The fifth electron miniband of an InGaAs-based superlattice with ten layers in 32.3 nm

At zero in-plane momentum, an electron's envelope u(z) has H = −(d/dz) p (d/dz) + V, with p = (38.1/m) meV nm² for a relative mass m. These model layers repeat without end:

layer | material | d (nm) | V (meV) | m
1 | In0.52Al0.48As | 2 | 520 | 0.075
2 | In0.53Ga0.47As | 5 | 0 | 0.043
3 | In0.52Al0.48As | 2 | 520 | 0.075
4 | In0.53Ga0.47As | 5 | 0 | 0.043
5 | In0.52Al0.48As | 0.8 | 520 | 0.075
6 | In0.53Ga0.47As | 6 | 0 | 0.043
7 | In0.52Al0.48As | 1.5 | 520 | 0.075
8 | In0.53Ga0.47As | 4 | 0 | 0.043
9 | In0.52Al0.48As | 1 | 520 | 0.075
10 | In0.53Ga0.47As | 5 | 0 | 0.043

Enclose miniband 5 for all Bloch vectors, in meV.

All bounds are rounded outwards (lower ones down, upper ones up). Widths, gaps and percentages come from the printed bounds.

A free (Neumann) cut lets u jump, so it can only lower the levels. A hard (Dirichlet) one forces u = 0, and can only raise them. Neither leaves any dependence on the Bloch vector. Cutting all ten interfaces leaves boxes with levels V + p(jπ/d)², from j = 0 if free and j = 1 if hard. Here p ≈ 508.0, 886.05, 508.0, 886.05, 508.0, 886.05, 508.0, 886.05, 508.0, 886.05 and pπ²/d² ≈ 1253, 349.8, 1253, 349.8, 7834, 242.9, 2228, 546.6, 5014, 349.8. Rounded outwards, the free levels start 0, 0, 0, 0, 0, 242 and the hard ones 243, 350, 350, 350, 547, 972.

Cutting through the middles of layers 1, 3, 5, 7 and 9 leaves five wells.

between layers | lowest free levels ≥ | lowest hard levels ≤
1 and 3 | 100.1, 420.6 | 152.9, 640.7
3 and 5 | 78.5, 407.1 | 182.2, 753.7
5 and 7 | 59.9, 312.4 | 146.2, 596.9
7 and 9 | 98.8, 536.2 | 255.8, 1072.2
9 and 1 | 84.0, 409.7 | 175.1, 726.2

Sorted, these put miniband 5 in [100.1, 255.8] and miniband 6 above 312.4, which proves a gap between them.

Each level is certified by a count. A layer's solution with end values u and w gives ⟨H − E⟩ = a(u² + w²) − 2buw, where q = √(|E − V|/p), a = pq cot qd and b = pq/sin qd (hyperbolic if E < V). Adding these forms gives an exact Schur complement, a cyclic matrix in which neighbouring interfaces couple by −b (the last by +b if u is antiperiodic). So the levels below E number Σ ⌊qd/π⌋, over layers with E > V, plus that matrix's negative pivots (Wittrick–Williams).

By Floquet theory the bottom of miniband 5 is the fifth periodic level. At E = 189.8, with p and q unrounded in the later columns:

layer | E − V | q | qd | a | b
1 | −330.2 | 0.8062 | 1.612 | 443.48 | 170.10
2 | 189.8 | 0.4628 | 2.314 | −376.97 | 557.03
3 | −330.2 | 0.8062 | 1.612 | 443.48 | 170.10
4 | 189.8 | 0.4628 | 2.314 | −376.97 | 557.03
5 | −330.2 | 0.8062 | 0.645 | 720.70 | 593.02
6 | 189.8 | 0.4628 | 2.777 | −1074.40 | 1150.00
7 | −330.2 | 0.8062 | 1.209 | 489.63 | 268.31
8 | 189.8 | 0.4628 | 1.851 | −118.15 | 426.77
9 | −330.2 | 0.8062 | 0.806 | 613.57 | 456.87
10 | 189.8 | 0.4628 | 2.314 | −376.97 | 557.03

From the interface before layer 1, the diagonal is 66.51, 66.51, 66.51, 66.51, 343.73, −353.70, −584.77, 371.48, 495.42, 236.60 and the corner entry −557.03. These rounded entries have pivots 66.5, −369, 908, 34.7, −8608, −313, 3643, 352, −22.4, 310, of the same signs as the exact ones, so the count is 0 + 4 = 4 and the bottom is above 189.8.

The top of miniband 5 is the fifth antiperiodic level. At E = 193.1:

layer | E − V | q | qd | a | b
1 | −326.9 | 0.8022 | 1.604 | 441.830 | 170.731
2 | 193.1 | 0.4668 | 2.334 | −395.808 | 572.503
3 | −326.9 | 0.8022 | 1.604 | 441.830 | 170.731
4 | 193.1 | 0.4668 | 2.334 | −395.808 | 572.503
5 | −326.9 | 0.8022 | 0.642 | 719.870 | 593.420
6 | 193.1 | 0.4668 | 2.801 | −1167.159 | 1238.287
7 | −326.9 | 0.8022 | 1.203 | 488.240 | 268.912
8 | 193.1 | 0.4668 | 1.867 | −126.387 | 432.515
9 | −326.9 | 0.8022 | 0.802 | 612.561 | 457.347
10 | 193.1 | 0.4668 | 2.334 | −395.808 | 572.503

From the interface before layer 1, the diagonal is 46.022, 46.022, 46.022, 46.022, 324.062, −447.289, −678.919, 361.853, 486.174, 216.753 and the corner entry 572.503. These rounded entries have pivots 46.0, −587, 604, −2.2, 147049, −450, 2731, 335, −71.6, −16.4, of the same signs as the exact ones, so the count is 0 + 5 = 5 and the top is below 193.1.

Bisecting on the same count gives the levels for each choice of cut:

cut at | bottom ≥ | top ≤ | excess over the last row's width | time
every interface | 0 | 547 | 1.7×10⁴% | –
every barrier | 100.1 | 255.8 | 4750% | 2.5 s
middle of layer 1 only | 184.6 | 197.3 | 296% | 0.3 s on average
middle of layer 2 only | 152 | 382 | 7065% | –
middle of layer 3 only | 189.80 | 193.20 | 5.9% | –
middle of layer 4 only | 152 | 366 | 6567% | –
middle of layer 5 only | 185.31 | 194.01 | 171% | –
middle of layer 6 only | 166 | 376 | 6442% | –
middle of layer 7 only | 167.1 | 212.9 | 1327% | –
middle of layer 8 only | 179 | 377 | 6068% | –
middle of layer 9 only | 155.4 | 213.6 | 1713% | –
middle of layer 10 only | 152 | 384 | 7127% | –
no cut | 189.89 | 193.10 | – | 0.3 s

The free cut in layer 9 loses about 34 at the bottom. Adding γu² just after it and subtracting γu² just before it changes nothing in the uncut crystal, but makes the bound 178.72 at γ = −620, 189.69 at γ = −1200 and 175.31 at γ = −2500 meV nm. These γ are chosen from the uncut crystal's edge state, as about half, once and twice its p(du/dz)/u ≈ −1248 there.

With no cut, the bottom is also at most 189.90 and the top at least 193.09, so the width lies in [3.19, 3.21]. Miniband 4 ends in [151.36, 151.37], so the gap below lies in [38.52, 38.54]. Miniband 6 starts in [383.35, 383.36], so the gap above lies in [190.25, 190.27].